Ising model on the two-sublattice bcc lattice, with J₁, W and h

The infinite two-sublattice bcc lattice consists of the integer points (x, y, z) with all three coordinates even (type A) or all odd (type B), with metric R² = x² + y² + z². Each site has a spin σ = ±1, and H = Σ J σᵢσⱼ + Σ W σᵢσⱼσₖ − Σ h σᵢ, counting each pair once, with couplings labelled by symmetry class. W acts on every image of the triangle (0,0,0), (−1,1,1), (1,1,1) (6 per site).

class | R² | example | pairs per site
1 | 3 | (0,0,0) to (1,1,1), A–B | 4

Bound the ground-state energy per site, E₀, for (J₁, W, h) = (3, 1, 28), (−10, 1, 1) and (−4, 1, 10).

With spatial averages M = ⟨σ⟩, C = ⟨σᵢσⱼ⟩ and T = ⟨σᵢσⱼσₖ⟩, the energy per site is E = 4J₁C₁ + 6WT − (1/2)hM_A − (1/2)hM_B. An inequality that holds in every state of a small cluster can be averaged over all the cluster's symmetry images. That makes it a linear constraint on these moments in any configuration, periodic or not. Below, a, b, c, … are the values on a cluster's sites, in order, and brackets give the classes of their pairs. Each step adds a constraint that the last optimum violates, and minimizes E again. The steps were picked from a wider search, with the final certificate known.

For (3, 1, 28), E = −14M_A − 14M_B + 12C₁ + 6T. Term by term, E ≥ −46 at the moments (M_A, M_B, C₁, T) = (1, 1, −1, −1).
On the pair a (0,0,0), b (1,1,1) [types AB; in class 1], L₁ = ⟨(1−a)(1−b)⟩ = 1 − M_A − M_B + C₁ ≥ 0. It was −2 at the last optimum; now linear programming gives E ≥ −22 at (1, 1, 1, −1).
On the triangle a (0,0,0), b (−1,1,1), c (1,1,1) [types ABB], add these lines, whose means follow the arrows:
  −(b + c) → −2M_B
  −(ab + ac) → −2C₁
  2abc → 2T
Over 2³ states the least sum is −2, so L₂ = 1 − M_B − C₁ + T ≥ 0. It was −2; now E ≥ −20 at (1, 0, 0, −1).
The certificate is E + 20 = 13L₁ + L₂ + (1 − M_A) + 5(1 + T), in which no term is negative. From above, a search of periodic cells suggests σ = −1 only where x + y + z ≡ 1 mod 4 (4-site cell). Per cell 8 of 16 pairs are antiparallel, which matches the optimum, so E₀ = −20.
Relative to the ordering energy (a uniformly random configuration’s energy minus this one’s), 20, the gap went 130%, 10%, 0, and dropping one constraint reopens it to 130% (L₁) or 10% (L₂). For general couplings the multipliers are (8J₁ + h)/4 on L₁, (h − 8J₁)/4 on L₂, (h − 8J₁)/4 on (1 − M_A) and (8J₁ + 24W − h)/4 on (1 + T). Varying h alone, the proof holds for 24 ≤ h ≤ 48. Below 24 the structure is beaten by σ = −1 on type A and σ = +1 on type B, with moments (−1, 1, −1, −1). Above 48 it is beaten by σ = +1 everywhere, with moments (1, 1, 1, 1).

For (−10, 1, 1), E = −(1/2)M_A − (1/2)M_B − 40C₁ + 6T. With L₁ and L₂, E ≥ −46 at (1, −1, 1, −1).
On the sites of L₁, L₃ = ⟨(1−a)(1+b)⟩ = 1 − M_A + M_B − C₁ ≥ 0. It was −2; now E ≥ −45 at (−1, −1, 1, −1).
The certificate is E + 45 = L₂ + (1/2)L₃ + (77/2)(1 − C₁) + 5(1 + T). Take σ = −1 everywhere. Per cell 0 of 8 pairs are antiparallel, which matches the optimum, so E₀ = −45.
Relative to the ordering energy, 45, the gap went 2.2%, 0, and dropping one constraint reopens it to 4.4% (L₂) or 2.2% (L₃). For general couplings the multipliers are h on L₂, h/2 on L₃, (−8J₁ − 3h)/2 on (1 − C₁) and 6W − h on (1 + T). Varying h alone, the proof holds for 0 ≤ h ≤ 6. Above 6 the structure is beaten by σ = +1 everywhere, with moments (1, 1, 1, 1).

For (−4, 1, 10), E = −5M_A − 5M_B − 16C₁ + 6T. With L₁ to L₃, E ≥ −20 at (1, 1, 1, 1).
The certificate is E + 20 = 6L₂ + L₃ + 4(1 − M_A) + 9(1 − C₁). Take σ = +1 everywhere. Per cell 0 of 8 pairs are antiparallel, which matches the optimum, so E₀ = −20.
Relative to the ordering energy, 20, dropping one constraint reopens the gap to 60% (L₂) or 10% (L₃). As M_B = 1 + L₃ − (1 − M_A) − (1 − C₁), and M_B ≤ 1 always, any configuration within ε of E₀ has 1 − (1/4)ε ≤ M_B ≤ 1.

The searches whose results were kept took 0.8 s.